Three-photon Rabi model with a Kerr term: can a converged truncation be trusted?

A doublet (σz = ±1, σ₊ = σ₋† = |↑⟩⟨↓|) couples to an untruncated oscillator a. In units of a's quantum,
H = a†a + 2.5σz + 0.001125a†²a² + 0.03(a³ + a†³)(σ₊ + σ₋).
Among the states that H connects to |0,↓⟩ (no quanta), the lowest level seems to settle when a few are kept. Is that plateau the sector's ground energy?

Bounds are rounded outwards (lower ones down, upper ones up). Gaps and percentages come from the printed numbers, and the percentage for the plateau is rounded up.

a³σ₊ annihilates |0,↓⟩, and a†³σ₊ and a†³σ₋ alternately generate |0,↓⟩, |3,↑⟩, |6,↓⟩, |9,↑⟩, |12,↓⟩, …. In this chain d(n) = ⟨n|H|n⟩ and β(n) = ⟨n−1|H|n⟩², counting sites from 0.
|6j,↓⟩: d(2j) = 6j − 2.5 + 0.001125(6j)(6j−1) = 0.0405j² + 5.99325j − 2.5, β(2j) = 0.0009(6j)(6j−1)(6j−2).
|6j+3,↑⟩: d(2j+1) = (6j+3) + 2.5 + 0.001125(6j+3)(6j+2) = 0.0405j² + 6.03375j + 5.50675, β(2j+1) = 0.0009(6j+3)(6j+2)(6j+1).
Thus d = −2.5, 5.50675, 3.53375, 11.581, 9.6485, 17.73625, 15.84425, 23.9725, … and β = 0, 0.0054, 0.108, 0.4536, 1.188, 2.457, 4.4064, 7.182, ….

Cut after sites 1, 2, 3, 4, 6 and 8, the chain gives the upper bounds −2.50067437, −2.50067588, −2.50067589, −2.50067589, −2.50067589 and −2.50067589.

Further along, a flat wave of alternating sign has about this energy:
n | (d(n) + d(n+1))/2 | β(n+1) | β(n+2) | mean d minus both √β
2 | 7.557375 | 0.4536 | 1.188 | 5.79
4 | 13.692375 | 2.457 | 4.4064 | 10.0
10 | 32.583375 | 29.4624 | 38.556 | 20.9
20 | 65.688375 | 214.4394 | 247.104 | 35.3
40 | 137.973375 | 1634.1534 | 1757.7 | 55.6
100 | 403.428375 | 24788.9754 | 25535.088 | 86.2
200 | 1007.853375 | 196349.9454 | 199300.068 | 118
400 | 2824.203375 | 1562987.8854 | 1574720.028 | 319

For any weight q > 0, a link can lower the energy by at most qψ(n)² + (β/q)ψ(n−1)², by a completed square. So H ≥ diag R, with R(n) = d(n) − q(n) − β(n+1)/q(n+1) and q(0) = 0. The weights q(2j) = 0.001(6j)(6j−1) and q(2j+1) = 0.001(6j+3)(6j+2) give
R(2j) = 0.0405j² + 5.99325j − 2.5 − 0.001(6j)(6j−1) − 0.9(6j+1) = 0.0045j² + 0.59925j − 3.4,
R(2j+1) = 0.0405j² + 6.03375j + 5.50675 − 0.001(6j+3)(6j+2) − 0.9(6j+4) = 0.0045j² + 0.60375j + 1.90075.
So the lowest energy is E ≥ R(0) = −3.4.

Now keep up to 5 sites exact. Beyond site 4, R(n) ≥ R(6) = −1.56175 ≥ x = −2.50069, so there the pivots of H − x, eliminated inwards by p(n) = d(n) − x − β(n+1)/p(n+1), are at least q(n). From q(5) = 0.21, rounding down:
p(4): 12.14919 − 2.457/0.21 → 0.44919
p(3): 14.08169 − 1.188/0.44919 → 11.43692
p(2): 6.03444 − 0.4536/11.43692 → 5.99477
p(1): 8.00744 − 0.108/5.99477 → 7.98942
p(0): 0.00069 − 0.0054/7.98942 → 0.00001
All are positive, so E ≥ −2.50069. Each row below is a separate certificate, whose pivots keep more digits than the worked ones. With S = d(0) − E ≈ 6.76e-4:
last site kept | lower (pivots) | upper (chain cut there) | gap/S | time
1 | −2.80 (tail) | −2.50 | 444 | 5 ms
2 | −2.78 | −2.50 | 414 | 5 ms
3 | −2.500675908 | −2.500675892 | 2.4e-5 | 7 ms
4 | −2.5006758948 | −2.5006758928 | 3.0e-6 | 5 ms
(tail): set by the least R further out.

So the plateau is the lowest level, to within 0.0008% of S. The last trial state peaks on site 0, |0,↓⟩, with ⟨a†a⟩ ≈ 2.55e-4 and ⟨σz⟩ ≈ −1.000 (uncertified). The first bound is short by 133036% of S.